A Landau-level droplet of ten bosons at L = 22 with Gaussian repulsion: bounds from smaller clusters

Ten bosons in the plane are restricted to one Landau level, with orbitals of angular momentum 0, 1, 2, … and total angular momentum L = 22, which leaves 807 states. A pair of relative angular momentum m (even) has the energy V_m = (1/2)^m, as for a Gaussian potential in the lowest level. Bound the least interaction energy E.

Bounds are rounded outwards (lower ones down, upper ones up), the certificate's constant down, and the first term of each S(x) up. Gaps come from the printed numbers.

The energy is Σ V_m n_m, where n_m ≥ 0 is the mean number of pairs with that m, so conditions on the n_m bound it from below. The m of the 45 pairs sum to 10/2 times the part of L that isn't in the centre of mass, so Σ m n_m ≤ 10·22/2 = 110, a mean m ≤ 22/9. The optimum, on the convex hull of V_m, is n₂ = 35 and n₄ = 10, with V₂ = 0.25 and V₄ = 1/16, so E ≥ 35·0.25 + 10·(1/16) → 9.37.

The guiding-centre structure factor at wave number √x is a mean square. Averaged over directions, that says S(x) = 5 exp(x/2) + Σ n_m L_m(x) ≥ 0, with Laguerre's L_m. With the first term rounded up, that optimum has S(1.2) ≈ 9.12 + 35·(−0.680) + 10·(−0.546) ≈ −20.1. Imposing it at 19 points up to x = 5 gives 15.62, at n₀ ≈ 10.76, n₂ ≈ 14.89, n₄ ≈ 17.93 and n₆ ≈ 1.42 (rounded afterwards). The rounded certificate is V_m ≥ 0.6778 − 0.109 m + 0.0488 L_m(1) + 0.273 L_m(1.2) for m = 0, 2, …, 22, so E ≥ 45·0.6778 − 0.109·110 − 0.0488·8.25 − 0.273·9.12 ≥ 15.61. The unrounded certificate, which isn't printed, proves the stronger 15.62.

Clusters give another bound. Let e_k(M) be the least energy of k particles with angular momentum M. Any k of the ten have the same energy per pair as the whole, and a mean internal M ≤ 22(k − 1)/9, so the lower convex hull of e_k over all M ≤ 22 bounds that energy. Only M near the mean are listed, but the hull also takes in the others, bounded by diagonalization or by the hull for k − 1.
k = 3, mean M ≤ 44/9: for M = 0 to 9, e₃ ≥ 3, 3, 1.875, 1.3125, 1.3125, 1.1367, 0.5093, 0.5093, 0.4545, 0.2174. The one internal state at M = 3 has (3 V₀ + 9 V₂)/4. The hull rests on M = 3 and 6, so E ≥ (45/3)·[(10/27)·1.3125 + (17/27)·0.5093] ≥ 12.10.
k = 4, mean M ≤ 22/3: for M = 3 to 12, e₄ ≥ 3.75, 3, 2.9999, 2.3179, 2.1029, 1.6146, 1.6146, 1.5104, 1.3657, 0.7952. The hull rests on M = 4 and 8, so E ≥ (45/6)·[(1/6)·3 + (5/6)·1.6146] ≥ 13.84.
k = 5, mean M ≤ 88/9: for M = 5 to 14, e₅ ≥ 5.3125, 5.1561, 4.7401, 3.9167, 3.6847, 3.2006, 3.2006, 2.661, 2.5401, 2.3853. The hull rests on M = 8 and 10, so E ≥ (45/10)·[(1/9)·3.9167 + (8/9)·3.2006] ≥ 14.76.
k = 6, mean M ≤ 110/9: for M = 8 to 17, e₆ ≥ 7.3168, 6.6858, 6.0822, 5.8843, 5.1822, 5.1822, 4.6537, 4.2046, 4.024, 3.9121. The hull rests on M = 12 and 15, so E ≥ (45/15)·[(25/27)·5.1822 + (2/27)·4.2046] ≥ 15.32.
k = 7, mean M ≤ 44/3: for M = 10 to 19, e₇ ≥ 9.9282, 9.3921, 8.694, 8.4692, 7.6646, 7.3585, 7.1983, 6.7238, 6.1281, 5.9331. The hull rests on M = 14 and 18, so E ≥ (45/21)·[(5/6)·7.6646 + (1/6)·6.1281] ≥ 15.87.
k = 8, mean M ≤ 154/9: for M = 13 to 22, e₈ ≥ 12.6467, 11.7302, 11.4362, 10.612, 10.4206, 9.7373, 9.4985, 8.9542, 8.4854, 8.3095. The hull rests on M = 16 and 18, so E ≥ (45/28)·[(4/9)·10.612 + (5/9)·9.7373] ≥ 16.27.

From above, the best single configuration, in the orbitals 1⁷ 5³ (exponents are occupations), has n₀, n₂, …, n₁₄ ≈ 15.18, 17.47, 6.91, 4.29, 0.41, 0.74, 0, 0 and, from all its unrounded n_m, E ≤ 20.05. Diagonalization gives 11.57, 19.32, 8.40, 4.23, 1.23, 0.24, 0.004, 0.0007 and E ≤ 17.00.
bound | largest matrix | E ≥ | gap/17.00 | time
pairs | 1 | 9.37 | 45% | –
pairs and S(x) | 1 | 15.62 | 8.1% | 4 ms
k = 3 | 12 | 12.10 | 29% | 7 ms
k = 4 | 34 | 13.84 | 19% | 8 ms
k = 5 | 70 | 14.76 | 13% | 10 ms
k = 6 | 391 | 15.32 | 9.9% | 90 ms
k = 7 | 364 | 15.87 | 6.6% | 60 ms
k = 8 | 638 | 16.27 | 4.3% | 0.2 s

For L = 19 to 24, the best of these methods, rerun at each L, put E in [18.15, 19.01], [17.45, 17.87], [16.82, 17.49], [16.27, 17.00], [15.72, 16.37], [15.20, 15.64]. So it falls strictly on reaching L = 20 and 24, where the lowest state can't be a centre-of-mass excitation.